Four estimates tested against bounds for two bosons and an impurity on a pentagon

The bonds ⟨ij⟩ are 1–2, 1–5, 2–3, 3–4, 4–5. Two bosons hop with amplitude −t and an impurity with −t′. Two bosons on one site have energy U, and each boson on the impurity's site adds V. On which side of the lowest eigenvalue E₀ do the usual estimates from three moments of a state φ fall?
  (a) t = 1; t′ = 3; U = 8; V = 3; φ is built from a configuration of lowest energy
  (b) t = 1; t′ = 4; U = 6; V = −1; φ is built from a configuration of lowest energy

Bounds are rounded outwards (lower ones down, upper ones up), while estimates and Ritz values are rounded to the nearest. Percentages come from the rounded numbers as printed.

(a) Let ψ depend on the particles' sites, in the order named. No off-diagonal element is positive, so by Perron–Frobenius some ground state is nonnegative and has every symmetry. Up to the site permutations (1 2 3 4 5) and (1 2)(3 5), and exchanging the bosons, the amplitudes (with their weights) are ψ₁ on [1,1,1] (5), ψ₂ on [1,1,2] (10), ψ₃ on [1,1,3] (10), ψ₄ on [1,2,1] (20), ψ₅ on [1,2,3] (20), ψ₆ on [1,2,4] (10), ψ₇ on [1,3,1] (20), ψ₈ on [1,3,2] (10), ψ₉ on [1,3,4] (20). The weight w counts the configurations that share an amplitude. H is symmetric for the squared norm Σ wψ², and ⟨H⟩ = Σ wψ(Hψ)/Σ wψ². On the amplitudes, H acts as
  (Hψ)₁ = 14ψ₁ − 6ψ₂ − 4ψ₄
  (Hψ)₂ = −3ψ₁ + 8ψ₂ − 3ψ₃ − 2ψ₄ − 2ψ₅
  (Hψ)₃ = −3ψ₂ + 5ψ₃ − 2ψ₅ − 2ψ₆
  (Hψ)₄ = −ψ₁ − ψ₂ − 3ψ₅ − ψ₇ − ψ₈
  (Hψ)₅ = −ψ₂ − ψ₃ − 3ψ₄ − 3ψ₆ − ψ₇ − ψ₉
  (Hψ)₆ = −2ψ₃ − 6ψ₅ − 2ψ₉
  (Hψ)₇ = −ψ₄ − ψ₅ + 2ψ₇ − 3ψ₈ − 4ψ₉
  (Hψ)₈ = −2ψ₄ − 6ψ₇ − 2ψ₉
  (Hψ)₉ = −ψ₅ − ψ₆ − 4ψ₇ − ψ₈ − 3ψ₉

φ = (0, 0, 0, 0, 1, 0, 0, 0, 0) has Hφ = (0, −2, −2, −3, 0, −6, −1, 0, −1) and H²φ = (24, −4, 8, 3, 33, 6, 5, 14, 13). Its means of H, H² and H³ are 0/20, 660/20, −980/20, so its energy is η = 0, with variance σ² = 33 and third central moment κ = −49. In the span of φ and Hφ, the Ritz values are η + y ± √(y² + σ²) with y = κ/(2σ²), here −49/66 ± √(2401/4356 + 33) ≈ −6.535, 5.050, and φ's squared overlap with the lower state is p = [1 + y/√(y² + σ²)]/2 ≈ 0.436.

For any positive ψ, the lowest level is a weighted average of the entry-by-entry ratios Hψ/ψ, as the overlap of ψ with that nonnegative ground state shows. So the least ratio is a lower bound (Barta), while ⟨H⟩ is an upper bound. ψ = (9, 13, 16, 27, 40, 45, 40, 47, 53) gives Hψ = (−60, −105, −129, −229, −338, −378, −340, −400, −451), with ratios of about −6.67, −8.08, −8.06, −8.48, −8.45, −8.4, −8.5, −8.51, −8.51. The least gives E₀ ≥ −400/47 ≥ −8.5107, and ⟨H⟩ = (−2700 − 13650 − 20640 − 123660 − 270400 − 170100 − 272000 − 188000 − 478060)/(405 + 1690 + 2560 + 14580 + 32000 + 20250 + 32000 + 22090 + 56180) ≤ −8.4685.

Hence −8.5107 ≤ E₀ ≤ −8.4685, a gap of 0.50% of the trial energy's depth below the best unsymmetrized configuration (at 0). Numerically (uncertified) E₀ ≈ −8.4700, so the lower bound has 96% of the slack.

Set against that enclosure, the estimates from φ (with the Ritz values and p unrounded) are
  Weinstein, η − σ: −5.745, above E₀
  Temple, η − σ²/(β − η) with the upper Ritz value for β: −6.535, above E₀
  Davidson, which multiplies the lower Ritz value's gain on η by 2 − p: −10.221, below E₀
  connected moments, η − σ⁴/κ: 22.224, above E₀
Temple's formula has returned the lower Ritz value, an upper bound: it needs a β that is at most the second level. Weinstein's interval η ± σ always holds some level, but here not the lowest.

(b) Now
  (Hψ)₁ = 4ψ₁ − 8ψ₂ − 4ψ₄
  (Hψ)₂ = −4ψ₁ + 6ψ₂ − 4ψ₃ − 2ψ₄ − 2ψ₅
  (Hψ)₃ = −4ψ₂ + 2ψ₃ − 2ψ₅ − 2ψ₆
  (Hψ)₄ = −ψ₁ − ψ₂ − 5ψ₄ − 4ψ₅ − ψ₇ − ψ₈
  (Hψ)₅ = −ψ₂ − ψ₃ − 4ψ₄ − 4ψ₆ − ψ₇ − ψ₉
  (Hψ)₆ = −2ψ₃ − 8ψ₅ − 2ψ₉
  (Hψ)₇ = −ψ₄ − ψ₅ − 2ψ₇ − 4ψ₈ − 5ψ₉
  (Hψ)₈ = −2ψ₄ − 8ψ₇ − 2ψ₉
  (Hψ)₉ = −ψ₅ − ψ₆ − 5ψ₇ − ψ₈ − 4ψ₉

φ = (0, 0, 0, 1, 0, 0, 0, 0, 0) has Hφ = (−4, −2, 0, −5, −4, 0, −1, −2, 0) and H²φ = (20, 22, 16, 50, 23, 32, 19, 18, 11). Its means of H, H² and H³ are −100/20, 1000/20, −8420/20, so η = −5, with σ² = 25 and κ = 79. The Ritz values are −171/50 ± √(6241/2500 + 25) ≈ −8.664, 1.824, and p ≈ 0.651.

ψ = (18, 16, 15, 39, 35, 34, 50, 48, 46) gives Hψ = (−212, −184, −172, −467, −419, −402, −596, −570, −551), with ratios of about −11.78, −11.5, −11.47, −11.97, −11.97, −11.82, −11.92, −11.875, −11.98. The least gives E₀ ≥ −551/46 ≥ −11.9783, and ⟨H⟩ = (−19080 − 29440 − 25800 − 364260 − 293300 − 136680 − 596000 − 273600 − 506920)/(1620 + 2560 + 2250 + 30420 + 24500 + 11560 + 50000 + 23040 + 42320) ≤ −11.9247.

Hence −11.9783 ≤ E₀ ≤ −11.9247, a gap of 0.49% of the trial energy's depth below the best unsymmetrized configuration (at −1). Numerically E₀ ≈ −11.9255, so the lower bound has 99% of the slack.

Set against that enclosure, the estimates from φ (with the Ritz values and p unrounded) are
  Weinstein: −10.000, above E₀
  Temple: −8.664, above E₀
  Davidson: −9.944, above E₀
  connected moments: −12.911, below E₀